The spin of five strongly repelling electrons on a six-site cluster with nine bonds

The six sites have one orbital each, and the nine bonds are 1–2–3–4, 5–6, 1–3, 1–4, 2–4, 2–5 and 3–5. The Hamiltonian is H = −t Σ hᵢⱼ + U Σ nᵢ↑nᵢ↓, where hᵢⱼ = Σσ (c†ᵢσ cⱼσ + h.c.) hops along a bond. Here t = 1, so energies are in units of t.

This finite Hubbard model holds five electrons, and E(S) is its lowest energy with total spin S. Which spin does the ground state have at large U, and from which U on can that be proved?

Each U that suffices for the proof is rounded up, as are bounds marked ≤. Ratios come from the printed numbers.

The one-electron levels are −3.3539, −1, 0.4765, 1 (twice) and 1.8774. The fully polarized state fills the lowest five, for an energy of −1.8774 at any U. There is one hole, and the product of the matrix elements −t is negative around the loop through sites 1, 2 and 3, so Nagaoka's sign condition fails. Let T be the hopping, P project on states with no doubly occupied site, and Q = 1 − P. At U = ∞ only PTP is left.

S | multiplets in P | in Q | lowest of T | lowest of PTP
1/2 | 30 | 180 | −8.2313 | −2.5616
3/2 | 24 | 60 | −6.2313 | −2.4562
5/2 | 6 | 0 | −1.8774 | −1.8774

The doublet wins at U = ∞, and since that state feels no repulsion, its energy E* ≈ −2.5616 is an upper bound at every U. For another spin, let γ be the height of PTP above E*, and κ the depth of T below E*, so that Q(H − E*)Q ≥ U − κ. With B = QTP, the Schur complement shows that this spin lies above E* once U > κ + ‖B(PTP − E*)⁻¹B†‖, and more crudely once U > κ + ‖B‖²/γ. For S = 3/2 the crude value is about 3.6697 + 14.23/0.1054. Keeping all of QHQ gives the exact U at which the spin passes E*. Each value is rounded up and verified (0.02 s in all), and covers every larger U. S = 5/2 has no states in Q, and stays above E*.

S | κ | γ | ‖B‖² | U that suffices: crude | with the resolvent | with all of QHQ
3/2 | 3.6697 | 0.1054 | 14.23 | 139 | 134 | 129

So the ground state is a doublet for every U ≥ 129. The crude test asks for 1.08 times that, and the resolvent for 1.04 times. The doublet's own energy is lower at finite U, and an upper bound found at one U holds for all smaller U. Using it in place of E* extends the proof a step at a time.

from U | E(1/2) ≤ | first other spin to reach it | proved down to U
129 | −2.6914 | 3/2 | 56.8
56.8 | −2.8532 | 3/2 | 33
33 | −3.0551 | 3/2 | 21.3
21.3 | −3.3076 | 3/2 | 14.4
14.4 | −3.6251 | 3/2 | 9.84
9.84 | −4.0322 | 3/2 | 6.57
6.57 | −4.5708 | 3/2 | 4.02
4.02 | −5.3369 | 3/2 | 1.78

Together these prove S = 1/2 for all U ≥ 1.78, where we stop. Uncertified values of E(S) − E*, for the spins that depend on U, are:

U | S = 1/2 | S = 3/2
5 | −2.425 | −1.769
10 | −1.451 | −1.048
20 | −0.791 | −0.529
50 | −0.330 | −0.161
100 | −0.167 | −0.029
200 | −0.084 | 0.038
500 | −0.034 | 0.078

Other electron numbers N < 6 go the same way.

N | E* | other S | κ | γ | ‖B‖² | U with the resolvent | with all of QHQ
2 | −5.0659 (S = 0) | 1 | −0.7120 | 0.7120 | 0.00 | 0 | 0
3 | −5.4572 (S = 1/2) | 3/2 | −1.5798 | 1.5798 | 0.00 | 0 | 0
4 | −4.4332 (S = 0) | 1 | 2.7981 | 0.0086 | 14.81 | 1653 | 1647
4 | the same | 2 | −1.5558 | 1.5558 | 0.00 | 0 | 0